Testing eight moments of two boson modes

The a are boson annihilation operators. Does any state have these means?
  (a) ⟨a₂²⟩ = 0.4, ⟨a₁²a₂⟩ = 0.1, ⟨a₁†a₁⟩ = 0.15, ⟨a₂†a₂⟩ = 1.65, ⟨a₁†a₁³⟩ = −0.3, ⟨a₂†a₁²⟩ = −0.1, ⟨a₁†a₁a₂⟩ = 0.8, ⟨a₁†²a₁²⟩ = 0.4
  (b) ⟨a₂²⟩ = −0.1, ⟨a₁²a₂⟩ = 0.1, ⟨a₁†a₁⟩ = 1.04, ⟨a₂†a₂⟩ = 0.32, ⟨a₁†a₁³⟩ = 0.3, ⟨a₂†a₁²⟩ = 0.48, ⟨a₁†a₁a₂⟩ = −0.2, ⟨a₁†²a₁²⟩ = 0.82
  (c) ⟨a₂²⟩ = 0.16, ⟨a₁²a₂⟩ = 0, ⟨a₁†a₁⟩ = 0.68, ⟨a₂†a₂⟩ = 0.68, ⟨a₁†a₁³⟩ = 0, ⟨a₂†a₁²⟩ = 0.16, ⟨a₁†a₁a₂⟩ = −0.24, ⟨a₁†²a₁²⟩ = 0.16
  (d) ⟨a₂²⟩ = −0.1, ⟨a₁²a₂⟩ = 0, ⟨a₁†a₁⟩ = 1.05, ⟨a₂†a₂⟩ = 0.6, ⟨a₁†a₁³⟩ = 0, ⟨a₂†a₁²⟩ = 0.4, ⟨a₁†a₁a₂⟩ = −0.1, ⟨a₁†²a₁²⟩ = 0.8

(a) For A = x₁·a₂† + x₂·a₂ + x₃·a₁†a₁ + x₄·a₁² with real x, every state has ⟨A†A⟩ = xᵀMx ≥ 0. Here Mᵢⱼ is the real part of ⟨Oᵢ†Oⱼ⟩, for the operators O in A. The given means are real, so the adjoint of each operator has the same mean:
  M₁₁ = 1 + ⟨a₂†a₂⟩; M₁₂ = ⟨a₂²⟩; M₁₃ = ⟨a₁†a₁a₂⟩; M₁₄ = ⟨a₁²a₂⟩
  M₂₂ = ⟨a₂†a₂⟩; M₂₃ = ⟨a₁†a₁a₂⟩; M₂₄ = ⟨a₂†a₁²⟩
  M₃₃ = ⟨a₁†a₁⟩ + ⟨a₁†²a₁²⟩; M₃₄ = ⟨a₁†a₁³⟩
  M₄₄ = ⟨a₁†²a₁²⟩
With the given numbers, M = [[2.65, 0.4, 0.8, 0.1], [0.4, 1.65, 0.8, −0.1], [0.8, 0.8, 0.55, −0.3], [0.1, −0.1, −0.3, 0.4]]. No principal 2 × 2 minor is negative. Completing squares,
  20xᵀMx = (1/2)(x₁ − x₂ − 3x₃ + 4x₄)² + (1/26)(35x₁ + 29x₂ + 13x₃)² + (1/26)(−397x₁ + 2x₂)² − (12113/2)x₁².

The squared forms are independent, so a negative coefficient makes xᵀMx negative for some x, and no state has these means. For example, A = a₂ + a₂† − 2a₁² − 3a₁†a₁ demands 1 + 9⟨a₁†a₁⟩ + 2⟨a₂²⟩ + 2⟨a₂†a₂⟩ − 4⟨a₁²a₂⟩ − 4⟨a₂†a₁²⟩ − 12⟨a₁†a₁a₂⟩ + 12⟨a₁†a₁³⟩ + 13⟨a₁†²a₁²⟩ ≥ 0, but 1 + 9·0.15 + 2·0.4 + 2·1.65 − 4·0.1 − 4·(−0.1) − 12·0.8 + 12·(−0.3) + 13·0.4 = −1.55.

(b) With the given numbers, M = [[1.32, −0.1, −0.2, 0.1], [−0.1, 0.32, −0.2, 0.48], [−0.2, −0.2, 1.86, 0.3], [0.1, 0.48, 0.3, 0.82]]. Completing squares,
  50xᵀMx = (1/16)(−5x₁ + 16x₂ − 10x₃ + 24x₄)² + (5/4)(5x₁ + 12x₃ + 2x₄)² + (1/944)(177x₁ − 470x₃)² − (19308/59)x₃².

No state has these means: A = 3a₂ − 2a₁² + a₁†a₁ demands ⟨a₁†a₁⟩ + 9⟨a₂†a₂⟩ − 12⟨a₂†a₁²⟩ + 6⟨a₁†a₁a₂⟩ − 4⟨a₁†a₁³⟩ + 5⟨a₁†²a₁²⟩ ≥ 0, but 1.04 + 9·0.32 − 12·0.48 + 6·(−0.2) − 4·0.3 + 5·0.82 = −0.14.

(c) With the given numbers, M = [[1.68, 0.16, −0.24, 0], [0.16, 0.68, −0.24, 0.16], [−0.24, −0.24, 0.84, 0], [0, 0.16, 0, 0.16]]. Completing squares,
  25xᵀMx = 4(x₂ + x₄)² + (3/7)(−2x₁ − 2x₂ + 7x₃)² + (1/553)(16x₁ + 79x₂)² + (3146/79)x₁².

No square has a negative coefficient, which proves nothing by itself. But the means are those of (−2 − 2a₁† + 2a₂† + 3a₁†a₂† + a₁†² − a₂†²)|0⟩, of squared norm 25.

(d) With the given numbers, M = [[1.6, −0.1, −0.1, 0], [−0.1, 0.6, −0.1, 0.4], [−0.1, −0.1, 1.85, 0], [0, 0.4, 0, 0.8]]. Completing squares,
  20xᵀMx = 4(x₂ + 2x₄)² + (1/2)(−x₁ + 4x₂ − x₃)² + (1/126)(63x₁ − 5x₃)² + (2287/63)x₃².

The means pass, and are those of (−1 − a₁† + 2a₂† + 2a₁†a₂† + 2a₁†² + a₂†²)|0⟩, of squared norm 20.